An off-centre donor in a parabolic wire

The confinement has ω_x = 0.25 and ω_y = 0.25. In effective atomic units and without spin, H = ½p² + 0.03125(x − 2)² + 0.03125y² − 1/r. Enclose E, the lowest level with odd parity under y → −y and even parity under z → −z, in the 3D continuum.

Bounds, including intermediate ones, are rounded outwards (lower ones down, upper ones up). Gaps and percentages come from the printed numbers.

Expanded, H = H₀ − 1/r with H₀ = ½p² + 0.03125ρ² − 0.125x + 0.125, where ρ² = x² + y². Its normal modes have Ω = 0.25 along x; Ω = 0.25 along y, with one quantum of 0.25 for the odd parity, and motion along z is free. So its spectrum in the sector starts at E₀ = 0.5.

Dropping the harmonic terms leaves the Coulomb level n = 2, so E ≥ −1/8. Giving 0.285p² to the attraction puts its level n = 2 at −0.125/0.57. Then H₀ − 0.285p² starts at 0.5·√0.43 ≥ 0.3278. Together, E ≥ 0.1085. From above, the trial function r e^(−λr) with nℓ, abs(m) = 2p, 1 has ⟨H⟩ = 0.5λ² − 0.5λ + 0.125 + 0.1875/λ², and λ = 0.94 gives E ≤ 0.3091.

To prove E ≥ ε, show that H − ε has no negative eigenvalue. For a share t of the kinetic energy, write H − ε = [t(p² + λ²)/2 − 1/r] + W. The bracket is diagonal in the Sturmians, which are Coulomb functions with the common exponent λ and ⟨1/r⟩ = 1. Its entries are tλn − 1, with n = radial nodes + ℓ + 1, so only the first few are negative. If W ≥ 0, then W ≥ WP(PWP)⁻¹PW for any projector P (Aronszajn), and with P on a few Sturmians that leaves a finite matrix. For one function φ, with w = ⟨s, Wφ⟩ on each Sturmian s, the determinant changes sign, so that one negative eigenvalue is lifted, if ⟨φ, Wφ⟩ + Σw²/(tλn − 1) < 0. Sturmians left out of a table have w = 0.

Take t = 0.37, λ = 1.1 and ε = 0.173. Then H₀ − 0.185p² starts at 0.5·√0.63 ≥ 0.39686. That is at least ε + tλ²/2 = 0.39685, so W ≥ 0. For the single Sturmian φ with nℓ, abs(m) = 2p, 1,
  Wφ = [1.386/r − 0.653 + 0.03125ρ² − 0.125x]φ.
The table has each operator's element between s and φ at λ = 1. By scaling, w is their sum with the weights −0.653/1.1 ≈ −0.59364, 0.03125/1.1³ ≈ 0.023479 and −0.125/1.1² ≈ −0.10331, plus 1.386 for s = φ.
s (nℓ, abs(m)) | overlap | ρ² | x | w | tλn − 1 | w²/(tλn − 1)
2p, 1 | 2 | 12 | 0 | 0.4805 | −0.186 | −1.241
3p, 1 | −1 | −18 | 0 | 0.1710 | 0.221 | 0.1323
3d, 2 | 0 | 0 | −3 | 0.3099 | 0.221 | 0.4346
4p, 1 | 0 | 18√10/5 | 0 | 0.2673 | 0.628 | 0.1138
4d, 2 | 0 | 0 | √6/2 | −0.1265 | 0.628 | 0.02548
4f, 1 | 0 | −8√15/5 | 0 | −0.1455 | 0.628 | 0.03371
5p, 1 | 0 | −6√5/5 | 0 | −0.06300 | 1.035 | 0.0038
5f, 1 | 0 | 2√30/5 | 0 | 0.05144 | 1.035 | 0.0026
The last column and ⟨φ, Wφ⟩ = 0.4805 add up to −0.014 < 0. That lifts the bracket's only negative entry, so E ≥ 0.173.

A mixture φ = Σ c·s does better, at t = 0.45, λ = 0.9 and ε = 0.184. Then H₀ − 0.225p² starts at 0.5·√0.55 ≥ 0.37080. That covers ε + tλ²/2 = 0.36625. With ⟨X⟩ for ⟨s, Xφ⟩ at λ = 0.9,
  w = ⟨s, Wφ⟩ = 0.495·n·c − 0.464⟨1⟩ + 0.03125⟨ρ²⟩ − 0.125⟨x⟩.
s (nℓ, abs(m)) | c | ⟨1⟩ | ⟨ρ²⟩ | ⟨x⟩ | w | tλn − 1 | w²/(tλn − 1)
2p, 1 | 8 | 16.667 | 107.00 | 3.7037 | 3.067 | −0.19 | −49.51
3p, 1 | 1 | −5.556 | −131.7 | −5.556 | 0.6419 | 0.215 | 1.916
3d, 2 | −1 | −3.333 | −49.38 | −24.07 | 1.527 | 0.215 | 10.85
4p, 1 | 0 | −1.757 | 46.85 | 3.514 | 1.840 | 0.62 | 5.461
4d, 2 | 0 | 1.3608 | 60.481 | 4.5361 | 0.6916 | 0.62 | 0.7715
4f, 3 | 0 | 0 | 0 | 7.407 | −0.9259 | 0.62 | 1.383
4f, 1 | 0 | 0 | −46.75 | −1.913 | −1.222 | 0.62 | 2.409
5p, 1 | 0 | 0 | 14.723 | −0.82817 | 0.5636 | 1.025 | 0.3099
5d, 2 | 0 | 0 | −32.33 | 2.829 | −1.364 | 1.025 | 1.815
5f, 3 | 0 | 0 | 0 | −2.619 | 0.3274 | 1.025 | 0.10
5f, 1 | 0 | 0 | 3.0053 | 0.67620 | 0.009391 | 1.025 | 8.6e-5
5g, 2 | 0 | 0 | 15.554 | 0 | 0.4861 | 1.025 | 0.23
6p, 1 | 0 | 0 | −9.738 | 0 | −0.3043 | 1.43 | 0.065
6d, 2 | 0 | 0 | 6.599 | 0 | 0.2062 | 1.43 | 0.030
6f, 1 | 0 | 0 | 6.375 | 0 | 0.1992 | 1.43 | 0.028
6g, 2 | 0 | 0 | −4.919 | 0 | −0.1537 | 1.43 | 0.017
Here Σ cw = 23.65 and the last column sums to −24.12. Their total is negative, so E ≥ 0.184.

Now P takes all Sturmians with n ≤ N. The upper bound is Rayleigh–Ritz's in the same shells, with its own λ, and both are checked in interval arithmetic.
N | functions | λ | t | lower | upper | gap/binding | seconds, given λ
2 | 1 | 1.1 | 0.37 | 0.173 | 0.31 | 0.46 | 0.02
3 | 3 | 1.3 | 0.28 | 0.183 | 0.238 | 0.18 | 0.01
4 | 7 | 1 | 0.39 | 0.1941 | 0.216 | 0.074 | 0.01
6 | 22 | 1.5 | 0.215 | 0.2010 | 0.2042 | 0.011 | 0.03
8 | 50 | 1.5 | 0.214 | 0.20244 | 0.20287 | 0.0014 | 0.04
11 | 125 | 1.5 | 0.21 | 0.202681 | 0.2027037 | 7.6e-5 | 0.07
15 | 308 | 1.5 | 0.21 | 0.20269631 | 0.20269685 | 1.8e-6 | 0.3
18 | 525 | 1.5 | 0.21 | 0.202696661 | 0.202696705 | 1.5e-7 | 1
λ and t are only roughly tuned in each row, so a row can do worse than an earlier bound. The binding energy obeys 0.297303295 ≤ E₀ − E ≤ 0.297303339, and relative gaps use its lower end. The earlier lower bounds fall short of the best upper one by 110% (free atom), 32% (shared kinetic energy), 10% (one-function projection) and 6.3% (mixture). For a host like ZnO (mass 0.27, permittivity 8) the energy unit is 115 meV, so this level lies about 34.2 meV below E₀.

Perturbation theory from −1/8 adds 0.875 at first order, and −6.6 (ℓ = 1), −39/32 (ℓ = 2) and −0.65 (ℓ = 3) at second order. Its total, −7.72, is below the best lower bound by 2660% of the binding energy.

Keeping only the lowest angular momenta, at N = 11 and the same λ, with t searched afresh:
max ℓ | its weight in ψ at N = 18 (uncertified) | lower | upper
1 | 0.7736 | 0.159 | 0.286
2 | 0.1771 | 0.192 | 0.223
3 | 0.0374 | 0.1996 | 0.2085
4 | 0.0090 | 0.2016 | 0.2044
5 | 0.0021 | 0.20232 | 0.20331

The best Ritz function's moments (uncertified), with the first trial's in brackets, are ⟨1/r⟩ ≈ 0.379 (0.470), ⟨x²⟩ ≈ 3.29 (1.70), ⟨y²⟩ ≈ 4.71 (5.09), ⟨z²⟩ ≈ 3.19 (1.70) and ⟨x⟩ ≈ 1.24 (0).

Other levels, bounded the same way:
sector | level | lower | upper | level − E ≥ | ≤
even in y, even in z | 1 | −0.34187 | −0.34186 | −0.54457 | −0.54455
even in y, odd in z | 1 | 0.06239 | 0.06242 | −0.14031 | −0.14027
odd in y, odd in z | 1 | 0.34813 | 0.34835 | 0.14543 | 0.14566

Varying the offset, which leaves E₀ the same:
offset | binding at least | at most
0.2 | 0.34890 | 0.34891
1.2 | 0.32958 | 0.32959
2 | 0.29730 | 0.29731
2.6 | 0.26708 | 0.26709